Relaxation rate of a birth–death process with pairwise autocatalysis

A count n = 0, 1, 2, … rises by one at rate b(n) = 12 + 2n + 0.1n(n − 1) (inflow + division + pairwise autocatalysis) and falls by one at rate d(n) = 4n + 0.2n(n − 1) (decay + pairwise competition). Bound the generator's gap Δ, with no cut-off on n.

Bounds are rounded outwards (lower ones down, upper ones up), and the constant B in Hardy's inequality is rounded up. Percentages come from the printed bounds.

For any observable f, the differences f(n+1) − f(n) decay under a tridiagonal matrix whose row n is −d(n), a(n) = b(n) + d(n+1), −b(n+1). Constants drop out, so its lowest level is Δ. A positive trial vector with successive ratios v(n) gives Chen's Barta-type bound Δ ≥ inf κ(n), κ = a(n) − d(n)/v(n−1) − b(n+1)v(n).
With v = 1, κ = 0.2n + 2, and runs 2, 2.2, 2.4, 2.6, 2.8, 3, …. Its least value is at n = 0, so Δ ≥ 2.

From π(n+1)/π(n) = b(n)/d(n+1), the equilibrium π runs 0.0246, 0.0737, 0.1229, 0.1508, 0.1525, 0.1347, 0.1077, 0.0799, 0.0559, 0.0372, 0.0239, 0.0148, 0.0090, 0.0053, 0.0031, …, with median 4. Hardy's inequality gives Δ ≥ 1/(4B), where B is the largest product of a tail's probability and the resistance Σ1/(πb) between it and the median. From the unrounded π, the largest on each side are 0.221 × 0.859 for n ≤ 2 and 0.233 × 0.963 for n ≥ 7. So Δ ≥ 1/(4 × 0.225) ≥ 1.11.

To force κ ≥ x, take p(n) = b(n+1)v(n) from the pivots p(n) = a(n) − x − b(n)d(n)/p(n−1):
n | b | d | a | p at x = 3.03, rounded down | at 3.04, up
0 | 12 | 0 | 16 | 12.97 | 12.96
1 | 14 | 4 | 22.4 | 15.052 | 15.04
2 | 16.2 | 8.4 | 29.4 | 17.329 | 17.313
3 | 18.6 | 13.2 | 37 | 19.801 | 19.779
4 | 21.2 | 18.4 | 45.2 | 22.469 | 22.439
5 | 24 | 24 | 54 | 25.334 | 25.291
6 | 27 | 30 | 63.4 | 28.397 | 28.333
7 | 30.2 | 36.4 | 73.4 | 31.658 | 31.562
8 | 33.6 | 43.2 | 84 | 35.119 | 34.971
9 | 37.2 | 50.4 | 95.2 | 38.783 | 38.548
10 | 41 | 58 | 107 | 42.654 | 42.271
11 | 45 | 66 | 119.4 | 46.739 | 46.1
12 | 49.2 | 74.4 | 132.4 | 51.052 | 49.957
13 | 53.6 | 83.2 | 146 | 55.617 | 53.693
14 | 58.2 | 92.4 | 160.2 | 60.478 | 57.004
15 | 63 | 102 | 175 | 65.716 | 59.232
16 | 68 | 112 | 190.4 | 71.477 | 58.781
17 | 73.2 | 122.4 | 206.4 | 78.019 | 50.936
18 | 78.6 | 133.2 | 223 | 85.778 | 14.418
19 | 84.2 | 144.4 | 240.2 | – | −606.12
As p(18) ≥ b(19), continue with v = 1. Then κ(19 + j) − 3.03 ≥ 0.2j + 2.77 ≥ 0, so Δ ≥ 3.03. The pivot −606.12 shows that a finite block has a level at or below 3.04, so Δ ≤ 3.04.

The same two tests, with x optimized:
pivots kept | tail v | Δ ≥ | Δ ≤ | width over the best upper bound | seconds
4 | 1 | 2.43 | 6.85 | 146% | 0.03
8 | 1 | 2.83 | 4.02 | 39% | 0.02
12 | 1 | 2.992 | 3.26 | 8.8% | 0.02
17 | 1 | 3.0290 | 3.055 | 0.86% | 0.03
21 | 1 | 3.03175 | 3.0348 | 0.10% | 0.03
25 | 1 | 3.03202 | 3.03232 | 0.0099% | 0.03
29 | 1 | 3.03204 | 3.03208 | 0.0013% | 0.03

So 3.03204 ≤ Δ ≤ 3.03208, a width of 0.0013% of the upper bound. Hardy reaches 37% of that bound, and v = 1 reaches 66%. The test function n has ⟨b⟩/Var n ≈ 24.0/7.78, about 1.02 times that bound (uncertified).